A characteristic polynomial for hard-core bosons on a triangle with a tail

The bonds ⟨ij⟩ are 1–2, 1–3, 2–3, 3–4. N bosons, at most one to a site, have H = Σ [V nᵢnⱼ − t(bᵢ†bⱼ + bⱼ†bᵢ)]. Enclose the lowest eigenvalue E₀ for
  (a) N = 2; t = 3; V = −2
  (b) N = 2; t = 2 on 1–2, 3–4 and 3 elsewhere; V = −2 on 3–4 and 1 elsewhere
  (c) N = 2; t = 1 on 3–4 and 2 elsewhere; V = 8 on 1–2, 3–4 and 1 elsewhere
  (d) N = 2; t = 1; V = −4

Bounds are rounded outwards (lower ones down, upper ones up). Percentages come from the rounded numbers as printed.

(a) No off-diagonal element is positive, so by Perron–Frobenius some ground state is nonnegative and has every symmetry. Up to the site permutation (1 2), the amplitudes (with their weights) are ψ₁ on 1100 (1), ψ₂ on 1010 (2), ψ₃ on 1001 (2), ψ₄ on 0011 (1). The weight w counts the configurations that share an amplitude. H is symmetric for the squared norm Σ wψ², and ⟨H⟩ = Σ wψ(Hψ)/Σ wψ². On the amplitudes, H acts as
  (Hψ)₁ = −2ψ₁ − 6ψ₂
  (Hψ)₂ = −3ψ₁ − 5ψ₂ − 3ψ₃
  (Hψ)₃ = −3ψ₂ − 3ψ₃ − 3ψ₄
  (Hψ)₄ = −6ψ₃ − 2ψ₄
The sums of the principal minors, size by size, are −2 − 5 − 3 − 2 = −12; −8 + 6 + 4 + 6 + 10 − 12 = 6; 42 + 16 + 24 + 78 = 160; 60. So q(x) = det(x − H) = x⁴ + 12x³ + 6x² − 160x + 60.

Expand about a whole number just below the spectrum: q(−10 + u) = u⁴ − 28u³ + 246u² − 680u + 260. The roots u are real because H is Hermitian, and positive because the signs alternate. With cₖ the coefficient of uᵏ, Σ 1/u = −c₁/c₀ and Σ 1/u² = (c₁² − 2c₀c₂)/c₀², and each sum exceeds the term of the lowest root. Σ 1/u = 34/13 gives E₀ ≥ −9.6177 (Newton's step), and Σ 1/u² = (680² − 2·260·246)/260² gives E₀ ≥ −10 + 260/√334480 ≥ −9.5505. The quotient of the sums is a weighted mean of the roots, so E₀ ≤ −10 + 680·260/334480 ≤ −9.4714. The trial state ψ = (6, 7, 5, 4) has Hψ = (−54, −68, −48, −38) and ⟨H⟩ = (−324 − 952 − 480 − 152)/(36 + 98 + 50 + 16) = −9.54.

Hence −9.5505 ≤ E₀ ≤ −9.54, a gap of 0.14% of the trial energy's depth below the best unsymmetrized configuration (at −2). Numerically (uncertified) E₀ ≈ −9.5473, so the upper bound has 70% of the slack.

(b) Now
  (Hψ)₁ = ψ₁ − 6ψ₂
  (Hψ)₂ = −3ψ₁ − ψ₂ − 2ψ₃
  (Hψ)₃ = −2ψ₂ − 2ψ₃ − 3ψ₄
  (Hψ)₄ = −6ψ₃ − 2ψ₄
The minors add to 1 − 1 − 2 − 2 = −4; −19 − 2 − 2 − 2 + 2 − 14 = −37; 34 + 38 − 14 + 22 = 80; 274. So q(x) = x⁴ + 4x³ − 37x² − 80x + 274.

Now q(−7 + u) = u⁴ − 24u³ + 173u² − 346u + 50. Σ 1/u = 173/25 gives E₀ ≥ −6.8555, and Σ 1/u² = (346² − 2·50·173)/50² gives E₀ ≥ −7 + 50/√102416 ≥ −6.8438. Their quotient gives E₀ ≤ −7 + 346·50/102416 ≤ −6.8310. The trial state ψ = (3, 4, 7, 9) has Hψ = (−21, −27, −49, −60) and ⟨H⟩ = (−63 − 216 − 686 − 540)/(9 + 32 + 98 + 81) = −301/44 ≤ −6.8409.

Hence −6.8438 ≤ E₀ ≤ −6.8409, a gap of 0.060% of the trial energy's depth below the best unsymmetrized configuration (at −2). Numerically E₀ ≈ −6.84351, so the upper bound has 90% of the slack.

(c) Now
  (Hψ)₁ = 8ψ₁ − 4ψ₂
  (Hψ)₂ = −2ψ₁ − ψ₂ − ψ₃
  (Hψ)₃ = −ψ₂ − 2ψ₃ − 2ψ₄
  (Hψ)₄ = −4ψ₃ + 8ψ₄
The minors add to 8 − 1 − 2 + 8 = 13; −16 − 16 + 64 + 1 − 8 − 24 = 1; 24 − 128 − 192 + 16 = −280; 320. So q(x) = x⁴ − 13x³ + x² + 280x + 320.

Now q(−4 + u) = u⁴ − 29u³ + 253u² − 608u + 304. Σ 1/u = 2 gives E₀ ≥ −3.5000, and Σ 1/u² = (608² − 2·304·253)/304² gives E₀ ≥ −4 + 304/√215840 ≥ −3.3457. Their quotient gives E₀ ≤ −4 + 608·304/215840 ≤ −3.1436. The trial state ψ = (2, 5, 8, 3) has Hψ = (−4, −17, −27, −8) and ⟨H⟩ = (−8 − 170 − 432 − 24)/(4 + 50 + 128 + 9) = −634/191 ≤ −3.3193.

Hence −3.3457 ≤ E₀ ≤ −3.3193, a gap of 0.80% of the trial energy's depth below the best unsymmetrized configuration (at 0). Numerically E₀ ≈ −3.3245, so the lower bound has 80% of the slack.

(d) Now
  (Hψ)₁ = −4ψ₁ − 2ψ₂
  (Hψ)₂ = −ψ₁ − 5ψ₂ − ψ₃
  (Hψ)₃ = −ψ₂ − ψ₃ − ψ₄
  (Hψ)₄ = −2ψ₃ − 4ψ₄
The minors add to −4 − 5 − 1 − 4 = −14; 18 + 4 + 16 + 4 + 20 + 2 = 64; −14 − 72 − 8 − 6 = −100; 20. So q(x) = x⁴ + 14x³ + 64x² + 100x + 20.

Now q(−7 + u) = u⁴ − 14u³ + 64u² − 110u + 55. Σ 1/u = 2 gives E₀ ≥ −6.5000, and Σ 1/u² = (110² − 2·55·64)/55² gives E₀ ≥ −7 + 55/√5060 ≥ −6.2269. Their quotient gives E₀ ≤ −7 + 110·55/5060 ≤ −5.8043. The trial state ψ = (7, 8, 2, 2) has Hψ = (−44, −49, −12, −12) and ⟨H⟩ = (−308 − 784 − 48 − 24)/(49 + 128 + 8 + 4) = −388/63 ≤ −6.1587.

Hence −6.2269 ≤ E₀ ≤ −6.1587, a gap of 3.2% of the trial energy's depth below the best unsymmetrized configuration (at −4). Numerically E₀ ≈ −6.1614, so the lower bound has 96% of the slack.